Casimir bounds for spins 3/2 on a Möbius ladder with 3 rungs

All 6 sites have spin s = 3/2. H = Σ J Sᵢ·Sⱼ over 9 bonds:
J = 3 on 1–2, 1–6, 2–3, 3–4, 4–5, 5–6
J = 2 on 1–4, 2–5, 3–6
Bound E₀, the lowest of its 4096 energies, by splitting H into solvable pieces.

Bounds are rounded outwards (lower ones down, upper ones up). Gaps, the slack and its shares come from the printed numbers.

If H is a sum of pieces, E₀ is at least the sum of their lowest eigenvalues. S(A) sums the spins on the sites A, so S(A)² = Σ s(s+1) + 2Σ Sᵢ·Sⱼ. Two such spins of sizes a and b, coupled to c (written a ⊗ b → c), have S(A)·S(B) = [c(c+1) − a(a+1) − b(b+1)]/2. Images are under the 12 symmetries generated by (2 6)(3 5) and (1 2 3 4 5 6).

Minimizing each bond, E₀ ≥ −6×3×(3/2)×(3/2 + 1) − 3×2×(3/2)×(3/2 + 1) = −90. That would need S₁·S(2,4,6) = −3×3.75 = −11.25, below its minimum −8.25.

A star is a site with some of its neighbours. A linear program shares the couplings among stars:
  S₁·S(2,4,6) ≥ −(3/2)×(9/2 + 1) = −8.25; likewise S₂·S(1,3,5), S₃·S(2,4,6), S₄·S(1,3,5), S₅·S(2,4,6) and S₆·S(1,3,5)
  0.5 S₁·S(2,6) ≥ −0.5×(3/2)×(3 + 1) = −3; likewise S₂·S(1,3), S₃·S(2,4), S₄·S(3,5), S₅·S(4,6) and S₆·S(1,5)
Pairs in several pieces get their full J: 2×1 + 2×0.5 = 3 on 1–2; 2×1 = 2 on 1–4 (and pairs equivalent by symmetry). So E₀ ≥ −6×8.25 − 6×3 = −67.5. Bicliques such as S(1,3,5)·S(2,4,6) gain nothing.

Any state's mean energy bounds E₀ from above. A collinear state with 2, 4, 6 down satisfies every bond and gives −6×6.75 − 3×4.5 = −54. In a coupled state Sᵢ acts as gᵢS(A) (projection theorem), with g = 1 at first. Joining A to B adds the energy K times the product S(A)·S(B), where K = Σ J gᵢgⱼ over the bonds between them:
  Align S(1,3,5) to 9/2: g = 1/3.
  Align S(2,4,6) to 9/2: g = 1/3.
  S(1,3,5) with S(2,4,6), 9/2 ⊗ 9/2 → 0: product (0 − 24.75 − 24.75)/2 = −24.75, K = 6×3×(1/3)×(1/3) + 3×2×(1/3)×(1/3) = 8/3, energy −66.
So E₀ ≤ −66, with S = 0.

method | certified E₀ | relative gap to −66.230
9 bonds | ≥ −90.000 | 36%
+ 24 stars | ≥ −67.500 | 1.9%
+ 16 bicliques | ≥ −67.500 | 1.9%
+ mixtures of S(A)², S(B)², S(A)·S(B) (<0.1 s) | ≥ −67.500 | 1.9%
SDP, ⟨O†O⟩ ≥ 0 for O linear in the spins (3 moments, <0.1 s) | ≥ −90.001 | 36%
SDP, O quadratic (20 moments, <0.1 s) | ≥ −66.251 | 0.032%
collinear | ≤ −54.000 | 18%
coupled | ≤ −66.000 | 0.35%
diagonalization (blocks ≤ 120, <0.1 s) | −66.231 to −66.230 | 0

Uncertified ⟨Sᵢ·Sⱼ⟩, averaged over images, in the ground state (coupled state in brackets): −2.82 (−2.75) on 1–2, −2.59 (−2.75) on 1–4. The last split's slack, −66.23 + 67.5 = 1.27, divides among its pieces by how far their means in that state (from unrounded correlations) exceed their minima:
piece | mean | minimum | share with images
0.5 S₁·S(2,6) | −2.817 | −3 | 86%
S₁·S(2,4,6) | −8.2216 | −8.25 | 13%
Rounding makes the shares total 99%.

Diagonalization finds S = 0 for the ground state. It puts other total spins, led by 1, above −63.553, so at least 2.677 higher.